Weighted clusters for the spin-1/2 Heisenberg model in a field on the frustrated bilayer triangular lattice, J = (1, 1, 1), h = 3

Spins 1/2 sit on the infinite frustrated bilayer triangular lattice. Its 2D cell has two sites (A1, A2), and A1(1,0) is A1 shifted by (1,0) cells. Each cell's 13 bonds form three symmetry classes:
class 1, J₁ = 1: A1–A1(1,0), A1–A1(0,1), A1–A1(1,−1), A2–A2(1,0), A2–A2(0,1), A2–A2(1,−1) (in a layer, making separate nets)
class 2, J₂ = 1: A1–A2 (rungs, making dimers)
class 3, J₃ = 1: A1–A2(1,0), A1–A2(−1,0), A1–A2(0,1), A1–A2(0,−1), A1–A2(1,−1), A1–A2(−1,1) (diagonals between the layers, making a connected net)
H = Σ J Sᵢ·Sⱼ − h Σ Sᶻᵢ counts each bond once, with h = 3 and ħ = 1. Bound the ground-state energy per site, e.

Bounds are rounded outwards (lower ones down, upper ones up), and a tiny safety margin can shift even round values. Gaps and percentages come from the printed numbers.

Let c₁, c₂, c₃ be the means of ⟨S·S⟩ over each class and m that of ⟨Sᶻ⟩ over the sites. Then e = 3c₁ + 0.5 c₂ + 3c₃ − 3m. Let each bond take the field (3/13)|J| from each end. One bond splits by its total Sᶻ, with levels −0.75, 0.25, 1/52, 25/52. Term by term, e ≥ −(13/2) × 0.75 = −4.8750.

Any state bounds e from above. These repeat a unit along the given cell vectors, perhaps with commuting or disjoint gates on top, so that interval arithmetic can evaluate them on the infinite lattice.
optimized unit | repeated by | e ≤
six unentangled spins | (1,1) (1,−2) | −0.875 + 10⁻⁶
six spins with 39 commuting gates exp(−iθSᶻSᶻ), one a bond, in local axes | (1,1) (1,−2) | −1.0059
one 16-site and one 2-site cluster | (3,0) (0,3) | −0.9677
one 16-site and one 2-site cluster joined by four 4-site gates | (3,0) (0,3) | −1.0070

For Anderson's cluster bound, spread one cell's total couplings, 6 for c₁, 1 for c₂, 6 for c₃ and −6 for m, over the matching terms in a cluster, to make an operator W. Averaged over its symmetry copies, ⟨W⟩ = 2e in the ground state, so e ≥ λ/2 for its lowest eigenvalue λ. The weights can be tuned, and other terms added with weights that cancel over equivalent places, since neither changes that average. These are six of 50 clusters tried with tuned weights, each the best trade-off of bound and simplicity in its size range, except V, picked as a weaker contrast:
I, a 5-site simplex: A1, A2, A1(1,0), A2(1,0), A2(0,1)
II, a 6-site simplex with one of its 18 neighbours: A1, A2, A1(1,0), A1(0,1), A2(1,0), A2(0,1), A1(−1,1)
III, a class-1 triangle with six of its 21 neighbours: A1, A1(1,0), A1(0,1), A2, A2(1,0), A2(0,1), A1(1,1), A1(1,−1), A1(−1,1)
IV, a 6-site simplex with six of its 18 neighbours: A1, A2, A1(1,0), A1(0,1), A2(1,0), A2(0,1), A1(1,1), A1(1,−1), A1(−1,1), A2(1,1), A2(1,−1), A2(−1,1)
V, a tetrahedron with eight of its 16 neighbours: A1, A2, A1(1,0), A2(1,0), A1(0,1), A2(0,1), A1(1,−1), A2(1,−1), A1(−1,0), A2(−1,0), A1(2,0), A2(2,0)
VI, a class-2 bond with its twelve neighbours: A1, A2, A1(1,0), A1(−1,0), A1(0,1), A1(0,−1), A2(1,0), A2(−1,0), A2(0,1), A2(0,−1), A1(1,−1), A1(−1,1), A2(1,−1), A2(−1,1)

The table has certified lower bounds on e, with the number of free weights in brackets. The gap is from a row's best bound to the best trial state's energy, relative to that energy's magnitude, 1.0070.
cluster | sites | bonds by class | equal weights | tuned weights | added pair terms | added three-site terms | gap | seconds
I | 5 | 4+2+4 | −1.6751 | −1.5562 (5) | −1.4853 (11) | −1.4332 (24) | 42% | 0.1
II | 7 | 8+3+8 | −1.4018 | −1.3442 (12) | −1.3264 (28) | −1.2811 (83) | 27% | 0.6
III | 9 | 12+3+12 | −1.2855 | −1.2324 (5) | −1.2319 (11) | −1.2229 (40) | 21% | 1
IV | 12 | 18+6+18 | −1.3399 | −1.1627 (4) | −1.1616 (10) | −1.1406 (38) | 13% | 6
V | 12 | 14+6+14 | −1.9018 | −1.2802 (8) | −1.2388 (24) | −1.1885 (84) | 18% | 19
VI | 14 | 24+7+24 | −1.3410 | −1.1176 (4) | −1.1158 (10) | not run | 11% | 9
On VI, tuned weights close 67% of the gap from −1.3410 and added pair terms 0.54%.

Number the sites of IV from 1 to 12. Each row's terms share its weight evenly.
for | terms | equal weight | mean in a ground state of that W | tuned weight
c₁ | 1–3, 1–4, 2–5, 2–6, 3–4, 5–6 | 2 | −0.178 | 2.9
c₁ | 1–8, 1–9, 2–11, 2–12, 3–7, 3–8, 4–7, 4–9, 5–10, 5–11, 6–10, 6–12 | 4 | −0.152 | 3.1
c₂ | 1–2, 3–5, 4–6 | 0.5 | 0.250 | 0.5
c₂ | 7–10, 8–11, 9–12 | 0.5 | 0.250 | 0.5
c₃ | 1–5, 1–6, 2–3, 2–4, 3–6, 4–5 | 2 | −0.178 | 2.9
c₃ | 1–11, 1–12, 2–8, 2–9, 3–10, 3–11, 4–10, 4–12, 5–7, 5–8, 6–7, 6–9 | 4 | −0.152 | 3.1
m | 1, 2, 3, 4, 5, 6 | −3 | −0.040 | −4.6
m | 7, 8, 9, 10, 11, 12 | −3 | 0.373 | −1.4
Equal weights let m be −0.040 on site 1 but 0.373 on the equivalent site 7. Tuning gives these two terms the weights −0.77 and −0.23, and both means become 0.128 in a mixture of the tuned W's lowest states. For total Sᶻ = −1, 0, 1, 2, 3, W's lowest levels are −2.0787, −2.2483, −2.3265, −2.3244, −2.2123, and no other sector goes below the least of them. With these rounded weights, interval Cholesky factorization proves W ≥ −2.3265, so e ≥ −1.1633. The table's −1.1627 comes from a separate certificate, with the weights tuned to seven decimals.

That optimum still tells apart operators that the lattice makes equivalent. Added terms equalize the set below, the best of up to four tried, using one of the six further free weights.
added terms | mean beforehand | weight
Sᶻ₁Sᶻ₃, Sᶻ₁Sᶻ₄, Sᶻ₂Sᶻ₅, Sᶻ₂Sᶻ₆, Sᶻ₃Sᶻ₄, Sᶻ₅Sᶻ₆ | −0.044 | 0.768
Sᶻ₁Sᶻ₈, Sᶻ₂Sᶻ₁₁, Sᶻ₃Sᶻ₇, Sᶻ₄Sᶻ₇, Sᶻ₅Sᶻ₁₀, Sᶻ₆Sᶻ₁₀, Sᶻ₃Sᶻ₈, Sᶻ₁Sᶻ₉, Sᶻ₄Sᶻ₉, Sᶻ₅Sᶻ₁₁, Sᶻ₂Sᶻ₁₂, Sᶻ₆Sᶻ₁₂ | −0.048 | −0.768
The eight earlier weights are now 2.616, 3.384, 0.352, 0.648, 2.856, 3.144, −4.646, −1.354. With this rounding, W ≥ −2.3239, so e ≥ −1.1620, a gain of 0.0013. The table's −1.1616 comes from a separate certificate, with all ten free weights tuned to seven decimals.

The best lower bound is the table's entry for VI with added pair terms, whose certificate isn't printed. So −1.1158 ≤ e ≤ −1.0070, which is 0.1320 to 0.2408 below the unentangled state's −0.875. Diagonalizing 16 sites with periods (3,−2) (1,2) gives an uncertified −0.8125, which the upper bound rules out for the infinite lattice.
uncertified mean | optimum of cluster VI | best trial state | difference × coefficient in e
c₁ | −0.1298 | −0.1030 | 0.0804
c₂ | 0.2500 | 0.2451 | −0.0025
c₃ | −0.1298 | −0.1069 | 0.0687
m | 0.1541 | 0.1667 | −0.0378
The last column adds up to 0.1088, which is cluster VI's gap.

Retuning cluster IV, without added terms, at other values of h gives these bounds, beside its uncertified means:
h | e ≥ | c₁ | c₂ | c₃ | m
0 | −1.0001 | −0.19 | 0.25 | −0.19 | 0.00
1 | −1.0061 | −0.18 | 0.25 | −0.18 | 0.03
2 | −1.0653 | −0.17 | 0.25 | −0.17 | 0.08
4 | −1.3248 | −0.13 | 0.25 | −0.13 | 0.17
5 | −1.5231 | −0.08 | 0.25 | −0.08 | 0.24
7 | −2.0936 | 0.02 | 0.25 | 0.02 | 0.33
Used as a trial state at another h, the original ground state has energy e + (−m)(h − 3), which can't be below that row's bound. Since e ≤ −1.0070, h = 5 gives m ≤ (−1.5231 + 1.0070)/(−2) ≤ 0.259 and h = 0 gives m ≥ (−1.0001 + 1.0070)/3 ≥ 0.002.